Boundary terms in a cluster bound for the Hubbard model on the honeycomb lattice at n = 1

Spin-½ electrons move on an infinite two-dimensional lattice with sites A and B in each cell. Each cell's bonds, with the far end's cell offset in brackets, are A–B, B–A(1,0), B–A(0,1). Each site has three bonds.

  H = −Σ_bonds t T_ij + Σ_sites (U/2) q_i²,

with T_ij = Σ_σ (c†_iσ c_jσ + h.c.) and q_i = n_i − 1. Here t = 1 and U = 3. There is n = 1 electron per site, and e is the ground-state energy per site.

Take the cluster A00 B00 A01 B01 A10, with sites numbered 1 to 5 in that order. Sites are named by position, so B10 is site B of cell (1,0). Which equalities between the means of equivalent operators raise its lower bound on e most, starting from equal weights?

Bounds are rounded outwards (lower ones down, upper ones up). Gaps and percentages come from the printed numbers.

Averaging a ground state over the lattice's symmetries keeps its energy and gives equivalent terms equal means. All sites are equivalent. So if a cluster operator h has the same total coefficient, for each type of term, as one cell of H, then 2e = ⟨h⟩, which is at least the lowest level λ of h over all sectors of particle number and Sᶻ. Particle–hole symmetry makes a chemical potential unnecessary. A cluster's means refer to the lowest state of h, or to a mixture if there are several. The cluster has the bonds 12 23 25 34. Equal weights give
  h = −0.75(T_12 + T_23 + T_25 + T_34) + 0.6(q_1² + q_2² + q_3² + q_4² + q_5²),
and e ≥ −1.3919. The largest sector has 100 states. Some of the means that should agree are (uncertified)
  q_1² 0.239, q_2² 0.397, q_3² 0.354, q_4² 0.321, q_5² 0.239;
  T_12 1.240, T_23 0.746, T_25 1.240, T_34 1.726.

Upper bounds come from trial states. Uncorrelated sites, filled at random so as to minimize just the on-site terms, have energy 0. A Hartree–Fock state (local spins up to 0.22, hardly any net spin) gives e ≤ −0.8405. Separate strips holding 11/12 of the bonds, in matrix-product states of bond dimension 120, give e ≤ −0.8261. A gap is the distance from a lower bound to −0.8405, relative to the energy 0.8405 gained over the uncorrelated sites.

If operators F and G are equivalent in the lattice, a multiple of F − G may be added to h, and the best one forces ⟨F⟩ = ⟨G⟩. We write S_i for the spin at i, X_ij = Σ_σ (c†_iσ c_jσ + h.c.)(n_i,−σ − ½), Y_ij = Σ_σ (c†_iσ c_jσ + h.c.)(n_i,−σ − n_j,−σ)², S_ij = ½ c†_i σ c_j + h.c. (σ being the Pauli matrices) and R_kij = c†_k↑ c†_k↓ (c_i↓ c_j↑ + c_j↓ c_i↑) + h.c. For the five types of operator whose means disagree most, among simple ones on up to three orbitals, imposing just the most violated relation gives
  Y_34 − Y_23, with mean 1.151: e ≥ −1.2923;
  T_34 − T_23, with mean 0.980: e ≥ −1.3045;
  q_2² T_34 − q_1² T_23, with mean 0.508: e ≥ −1.2983;
  S_2·S_3 − S_3·S_4, with mean 0.362: e ≥ −1.2956;
  q_2 q_3 − q_3 q_4, with mean 0.211: e ≥ −1.3394.
Each step below makes such trials and keeps the best, reoptimizing all coefficients. An arrow is a translation, and ~ another symmetry.
step | F | G | their sites | ⟨F⟩, ⟨G⟩ before | both after | lower bound | its rise as a share of the starting gap
1 | Y_34 | Y_23 | A01 B01 ~ B00 A01 | 1.608, 0.457 | 0.997 | −1.2923 | 18%
2 | q_2² T_34 | q_1² T_25 | B00 A01 B01 ~ A00 B00 A10 | 0.513, 0.112 | 0.390 | −1.2282 | 12%
3 | q_1² T_34 | q_4² T_12 | A00 A01 B01 ~ B01 A00 B00 | 0.424, 0.195 | 0.276 | −1.1962 | 5.8%
4 | q_2² | q_5² | B00 ~ A10 | 0.366, 0.178 | 0.352 | −1.1680 | 5.1%
5 | S_1·S_2 | S_3·S_4 | A00 B00 → A01 B01 | −0.165, −0.377 | −0.224 | −1.1535 | 2.6%
6 | X_13 | X_15 | A00 A01 ~ A00 A10 | 0.147, −0.091 | 0.048 | −1.1493 | 0.8%
7 | q_2² | q_4² | B00 → B01 | 0.340, 0.211 | 0.326 | −1.1421 | 1.3%
8 | T_34 | T_12 | A01 B01 → A00 B00 | 1.202, 1.006 | 1.147 | −1.1328 | 1.7%
9 | S_2·S_5 | S_3·S_4 | B00 A10 ~ A01 B01 | −0.150, −0.238 | −0.202 | −1.1271 | 1.0%
10 | S_3·S_24 | S_2·S_15 | A01 B00 B01 ~ B00 A00 A10 | −0.249, −0.326 | −0.291 | −1.1237 | 0.6%
11 | q_2² T_34 | q_3² T_12 | B00 A01 B01 ~ A01 A00 B00 | 0.356, 0.295 | 0.358 | −1.1222 | 0.3%
12 | S_1·S_35 | S_3·S_15 | A00 A01 A10 ~ A01 A00 A10 | 0.071, −0.006 | −0.019 | −1.1203 | 0.3%
13 | R_324 | R_235 | A01 B00 B01 ~ B00 A01 A10 | 0.263, 0.209 | 0.227 | −1.1163 | 0.7%
14 | Y_12 | Y_23 | A00 B00 ~ B00 A01 | 0.798, 0.713 | 0.760 | −1.1142 | 0.4%
15 | q_4² T_23 | q_3² T_25 | B01 B00 A01 ~ A01 B00 A10 | 0.375, 0.290 | 0.347 | −1.1118 | 0.4%

At step 4 the largest mismatch, 0.224 between q_1² T_25 and q_5² T_23, would have gained 0.0114, against 0.0282 for the one kept. Steps 1, 2, 3, 5, 6, 9, 10, 11, 12, 13, 14 and 15 bring in operators that h did not contain. Rounded to three decimals, the final certificate adds to h
  0.014(Y_34 − Y_23) + 0.312(q_2² T_34 − q_1² T_25) − 0.005(q_1² T_34 − q_4² T_12) + 0.613(q_2² − q_5²) − 0.18(S_1·S_2 − S_3·S_4) + 0.055(X_13 − X_15) + 0.697(q_2² − q_4²) + 0.508(T_34 − T_12) + 0.269(S_2·S_5 − S_3·S_4) + 0.326(S_3·S_24 − S_2·S_15) + 0.254(q_2² T_34 − q_3² T_12) + 0.086(S_1·S_35 − S_3·S_15) + 0.264(R_324 − R_235) + 0.194(Y_12 − Y_23) + 0.114(q_4² T_23 − q_3² T_25).
With 0, 1, 2, … electrons the lowest levels are about 3.00, −0.31, −2.14, −2.216, −2.223, −2.224, −2.223, −2.216, −2.14, −0.31, 3.00. The proved minimum gives e ≥ −2.2237/2 ≥ −1.1119. A separate certificate, not shown, has less rounded coefficients, and its own minimum over all particle numbers gives −1.1118.

Optimizing the weights of H's terms imposes 7 relations and gives −1.1369. Whole families, with P_ij = c†_i↑ c†_i↓ c_j↓ c_j↑ + h.c., add to that:
family | more relations | lower bound | share of that gap closed
+ X_ij | 7 | −1.1112 | 8.7%
+ q_k² S_i·S_j | 18 | −1.1126 | 8.2%
+ q_k² T_ij | 11 | −1.1175 | 6.5%
+ S_k·S_ij | 7 | −1.1186 | 6.2%
+ S_i·S_j | 6 | −1.1213 | 5.3%
+ R_kij | 7 | −1.1249 | 4.0%
+ q_k T_ij | 7 | −1.1271 | 3.3%
+ P_ij | 6 | −1.1297 | 2.4%
+ q_i q_j | 6 | −1.1304 | 2.2%
+ q_i² q_j² | 6 | −1.1334 | 1.2%
+ Y_ij | 3 | −1.1337 | 1.1%
+ the families on up to two orbitals together | 34 | −1.1024 | 12%
+ the families on up to three orbitals together | 84 | −1.0962 | 14%
The first eight families' largest mismatches at the optimized weights are X_51 0.185 against X_42 −0.011; q_1² S_2·S_5 0.007 against q_2² S_3·S_4 −0.105; q_4² T_23 0.333 against q_1² T_25 0.230; S_4·S_13 0.330 against S_1·S_24 0.108; S_2·S_5 −0.176 against S_3·S_4 −0.344; R_324 0.275 against R_213 0.205; q_2 T_13 −0.205 against q_3 T_24 −0.275; P_24 −0.001 against P_15 −0.122.
The last row took 5 s from a warm start, and the 15 chosen relations reach 95% of its gain over their starting point.

The gap 0.2557 of the best bound splits among the terms of H by the difference of their uncertified means:
term | coefficient per site | mean in the bound | in the best trial state | part of the gap
q_i² | 1.5 | 0.3465 | 0.4009 | 0.082
T_ij | −1.5 | 1.0773 | 0.9612 | 0.174

Result: −1.0962 ≤ e ≤ −0.8405, a gap of 30%. The lower bound comes from adding the families on up to three orbitals together, by a separate certificate that is not shown.